A Peierls distortion of the Hubbard model with exchange on the zigzag ladder at n = 1

Spin-½ electrons move on an infinite one-dimensional lattice with sites A and B in each cell. Each cell's bonds, with the far end's cell offset in brackets, are of two types:
  α (first neighbours): A–B, B–A(1), with t = 1, J = 2
  β (second neighbours): A–A(1), B–B(1), with t = 0.3, J = 0.18
Each site has four bonds.

  H = Σ_bonds [−t T_ij + J S_i·S_j] + Σ_sites U d_i,

with T_ij = Σ_σ (c†_iσ c_jσ + h.c.), n_i = n_i↑ + n_i↓, d_i = n_i↑ n_i↓ and S_i the spin at i. Here U = 10. There is n = 1 electron per site, and e is the ground-state energy per site. A static distortion multiplies t by 1 + u on A–B, and by 1 − u on B–A(1), at an elastic cost Ku² per site, with |u| ≤ 1. For which K does the minimum of Φ = e(u) + Ku² provably lie at u ≠ 0, and where?

Bounds on e, Φ and |u| are rounded outwards (lower ones down, upper ones up), and the limits on K down. Gaps come from the printed numbers.

Lower bounds come from Anderson's argument. In a symmetry-averaged state equivalent terms have equal means, so one cell of H − μ Σ n_i has the same mean as any cluster operator h with the same total coefficient for each type of term. That mean is at least the lowest level of h over all particle numbers. All sites are equivalent. At u ≠ 0 only the symmetries that keep the distortion count, so some types split. The coefficients are optimized on the sites A0 B0 A1 B1, and then on A0 B0 A1 B1 A2 B2 A3 B3, there with T_ij and S_i·S_j allowed on further pairs, in 8 s a point. Sites are named by position, so B1 is site B of cell 1. Upper bounds are from matrix-product states of bond dimension up to 56. The gap between the two is given relative to the energy 1.0762 that the undistorted trial state gains over uncorrelated sites, filled at random so as to minimize just the on-site terms. These have energy 0.

At u = 0, with sites numbered from 1 as listed, the coefficients on four sites, at μ = 5.77, round to
  h = −(T_12 + T_34)/2 − T_23 − 0.6(T_13 + T_24)/2 + 2(S_1·S_2 + S_3·S_4)/2 + 2 S_2·S_3 + 0.36(S_1·S_3 + S_2·S_4)/2 − 0.27(d_1 + d_4)/2 + 20.27(d_2 + d_3)/2 − 0.05(n_1 + n_4)/2 − 11.49(n_2 + n_3)/2.
With 0, 1, 2, … electrons the lowest levels are about 0.00, −6.84, −13.46, −13.59, −13.939, −13.73, −13.77, −8.48, −3.08. The proved minimum gives e ≥ [−13.9393 + 5.77 × 2]/2 ≥ −1.1997.

At u = 0.5, the coefficients on four sites, at μ = 4.41, round to
  h = −1.5(T_12 + T_34)/2 − 0.5 T_23 − 0.6(T_13 + T_24)/2 + 2(S_1·S_2 + S_3·S_4)/2 + 2 S_2·S_3 + 0.36(S_1·S_3 + S_2·S_4)/2 + 0.14(d_1 + d_4)/2 + 19.86(d_2 + d_3)/2 + 0.66(n_1 + n_4)/2 − 9.48(n_2 + n_3)/2.
The levels are about 0.00, −5.43, −11.31, −11.17, −11.361, −10.36, −9.79, −3.37, 2.36. The proved minimum gives e ≥ [−11.3614 + 4.41 × 2]/2 = −1.2707.

The table's other lower bounds, including all those on 8 sites, come from separate certificates that are not shown. Unless stated otherwise, what follows uses the better lower bound in each row.
u | lower bound, 4 sites | lower bound, 8 sites | upper bound | gap
0 | −1.1997 | −1.1041 | −1.0762 | 2.6%
0.1 | −1.2026 | −1.1082 | – | –
0.2 | −1.2113 | −1.1203 | −1.1033 | 1.6%
0.3 | −1.2256 | −1.1397 | −1.1272 | 1.2%
0.4 | −1.2455 | −1.1655 | −1.1563 | 0.85%
0.5 | −1.2707 | −1.1971 | −1.1903 | 0.63%
0.6 | −1.3012 | −1.2337 | −1.2285 | 0.48%
0.8 | −1.3770 | −1.3200 | −1.3170 | 0.28%
1 | −1.4714 | −1.4219 | – | –

The lattice distorts if some trial state has Φ below the lower bound at u = 0:
  u = 0.2: −1.1033 is too high
  u = 0.3: (−1.1041 + 1.1272)/0.3² proves it for K < 0.256
  u = 0.4: (−1.1041 + 1.1563)/0.4² proves it for K < 0.326
  u = 0.5: (−1.1041 + 1.1903)/0.5² proves it for K < 0.344
  u = 0.6: (−1.1041 + 1.2285)/0.6² proves it for K < 0.345
  u = 0.8: (−1.1041 + 1.3170)/0.8² proves it for K < 0.332
So u ≠ 0 for every K < 0.345. The bound from four sites would reach K < 0.183. If the trial energy at u = 0 were exact, the limit would be 0.677.

A symmetry reverses u, and e is concave in u since H is linear in it. So between grid points e lies above the chords of the lower bounds. At K = 0.28 the best trial state has Φ ≤ −1.3170 + 0.28 × 0.8² ≤ −1.1378.
range of u | slope of the chord | Φ is at least | verdict
0 to 0.1 | −0.041 | −1.1057 | excluded
0.1 to 0.2 | −0.121 | −1.1091 | excluded
0.2 to 0.3 | −0.194 | −1.1145 | excluded
0.3 to 0.4 | −0.258 | −1.1207 | excluded
0.4 to 0.5 | −0.316 | −1.1271 | excluded
0.5 to 0.6 | −0.366 | −1.1329 | excluded
0.6 to 0.8 | −0.4315 | −1.1411 | possible
0.8 to 1 | −0.5095 | −1.1442 | possible
Solving for the crossings, and rounding outwards, leaves 0.66 ≤ |u| ≤ 1.

At K = 0.19, u = 0.8 gives Φ ≤ −1.1954, which leaves 0.77 ≤ |u| ≤ 1. At K = 0.6, u = 0.2 gives Φ ≤ −1.0793, which leaves |u| ≤ 0.35. At K = 2, u = 0 gives Φ ≤ −1.0762, which leaves |u| ≤ 0.14.